Casimir inequalities for the spin-½ Heisenberg meta-phenylene chain

Each cell n ∈ ℤ has spins aₙ, bₙ, cₙ, dₙ, fₙ and gₙ of length ½ (ħ = 1), and

H = Σₙ [2 (aₙ·bₙ + bₙ·cₙ + cₙ·fₙ + fₙ·gₙ + aₙ·dₙ + dₙ·gₙ) + gₙ·aₙ₊₁].

Bound the ground-state energy per cell, e, in exact rationals by adding angular momenta.

Bounds and percentage ranges are rounded outwards (lower ends down, upper ends up), but a fraction's decimal after ≈ is rounded to the nearest. The gap and percentages come from the printed bounds.

Averaged over n, let x = ⟨aₙ·bₙ + fₙ·gₙ⟩/2, y = ⟨bₙ·cₙ + cₙ·fₙ⟩/2, z = ⟨aₙ·dₙ + dₙ·gₙ⟩/2 and u = ⟨gₙ·aₙ₊₁⟩, so that e = 4x + 4y + 4z + u. A block here is two groups of spins, with one coupling inside each and one between them. The pairs in a group of total length A add up to [A(A + 1) − Σs(s + 1)]/2, and groups of lengths A ≥ B have a scalar product in [−B(A + 1), AB]. A block's lowest level, averaged over its images under the lattice's symmetries, is a linear inequality on the means, and a linear program combines these.

Single bonds give x ≥ −3/4, y ≥ −3/4, z ≥ −3/4 and u ≥ −3/4, so e ≥ −3 − 3 − 3 − 3/4 = −39/4 = −9.75.

Blocks of three spins:
- b₁·(a₁ + c₁) ≥ −½×(1 + 1), so x + y ≥ −1 (the last optimum had −3/2).
- g₁·(f₁ + a₂) ≥ −½×(1 + 1), so x + u ≥ −1 (was −3/2).
- c₁·(b₁ + f₁) ≥ −½×(1 + 1), so y ≥ −1/2 (was −3/4).
- d₁·(a₁ + g₁) ≥ −½×(1 + 1), so z ≥ −1/2 (was −3/4).
Then e = 3(x + y) + (x + u) + y + 4z ≥ −3 − 1 − 1/2 − 2 = −13/2 = −6.5. An optimal point is x = −1/2, y = −1/2, z = −1/2, u = −1/2.

Blocks of four spins:
- g₁·(d₁ + f₁ + a₂) ≥ −½×(3/2 + 1), so x + z + u ≥ −5/4 (was −3/2).
Then e = 3(x + y) + (x + z + u) + y + 3z ≥ −3 − 5/4 − 1/2 − 3/2 = −25/4 = −6.25. An optimal point is x = −1/2, y = −1/2, z = −1/2, u = −1/4. Such blocks of five or six gain nothing in x, y, z and u alone.

All two-group blocks of up to six among seven consecutive spins (ordered a₁, b₁, c₁, d₁, f₁, g₁, a₂, …), with 22 unknowns, stay at −25/4.

From above, take products of blocks in which two groups at full length are coupled to their least total spin. The projection theorem gives the moments, and a bond between blocks has their product. Periods of 1 and 2 cells were searched.
- Single spins, repeated every two cells: point a₁, c₁, g₁, b₂, d₂, f₂ up and b₁, d₁, f₁, a₂, c₂, g₂ down. Then x = −1/4, y = −1/4, z = −1/4 and u = −1/4, so e ≤ −13/4 = −3.25.
- Pairs, repeated every cell: couple a₁ with d₁ to a singlet, so that ⟨a₁·d₁⟩ = −3/4; likewise b₁ with c₁; likewise f₁ with g₁. Then x = (0 − 3/4)/2 = −3/8, y = (−3/4 + 0)/2 = −3/8, z = (0 − 3/4)/2 = −3/8 and u = 0, so e ≤ −9/2 = −4.5.
- Up to five spins, repeated every two cells: couple a₁ + g₁ (spin 1) with d₁ to total spin ½, pointing up, so that, for example, ⟨a₁·d₁⟩ = −1/2, ⟨aᶻ₁⟩ = 1/3 and ⟨dᶻ₁⟩ = −1/6; likewise b₁ + f₁ with c₁, pointing down; likewise a₂ + g₂ with d₂, pointing down; likewise b₂ + f₂ with c₂, pointing up. Then x = −1/9, y = −1/2, z = −1/2 and u = −1/9, so e ≤ −41/9 ≈ −4.5556.

Numerically, weighted clusters of 13 spins certify e ≥ −5.65781 (0.3 s for the best cluster tried), and a matrix-product state of bond dimension 32 certifies e ≤ −5.6528 (0.6 s). The gap between the rational bounds −25/4 and −41/9 is 1.694, about 30% of |e| ≈ 5.6528. By the numerical bounds, the rational lower bound's own error is 34 to 36% of that gap.

The matrix-product state has x = −0.4593, y = −0.4675, z = −0.4616 and u = −0.0993 (uncertified). Its excess over −25/4 is the sum of each inequality's slack times its multiplier:

inequality | slack | multiplier | product
x + y ≥ −1 | 0.0732 | 3 | 0.2196
x + z + u ≥ −5/4 | 0.2298 | 1 | 0.2298
y ≥ −1/2 | 0.0325 | 1 | 0.0325
z ≥ −1/2 | 0.0384 | 3 | 0.1152

These products, from the rounded means, add up to 0.5971.

With coupling J on the u bonds, e = 4x + 4y + 4z + Ju. The inequalities above give:

J | optimal x, y, z, u | e ≥
0 to 4 | −1/2, −1/2, −1/2, −1/4 | −6 − (1/4)J
4 to 8 | −1/4, −1/2, −1/4, −3/4 | −4 − (3/4)J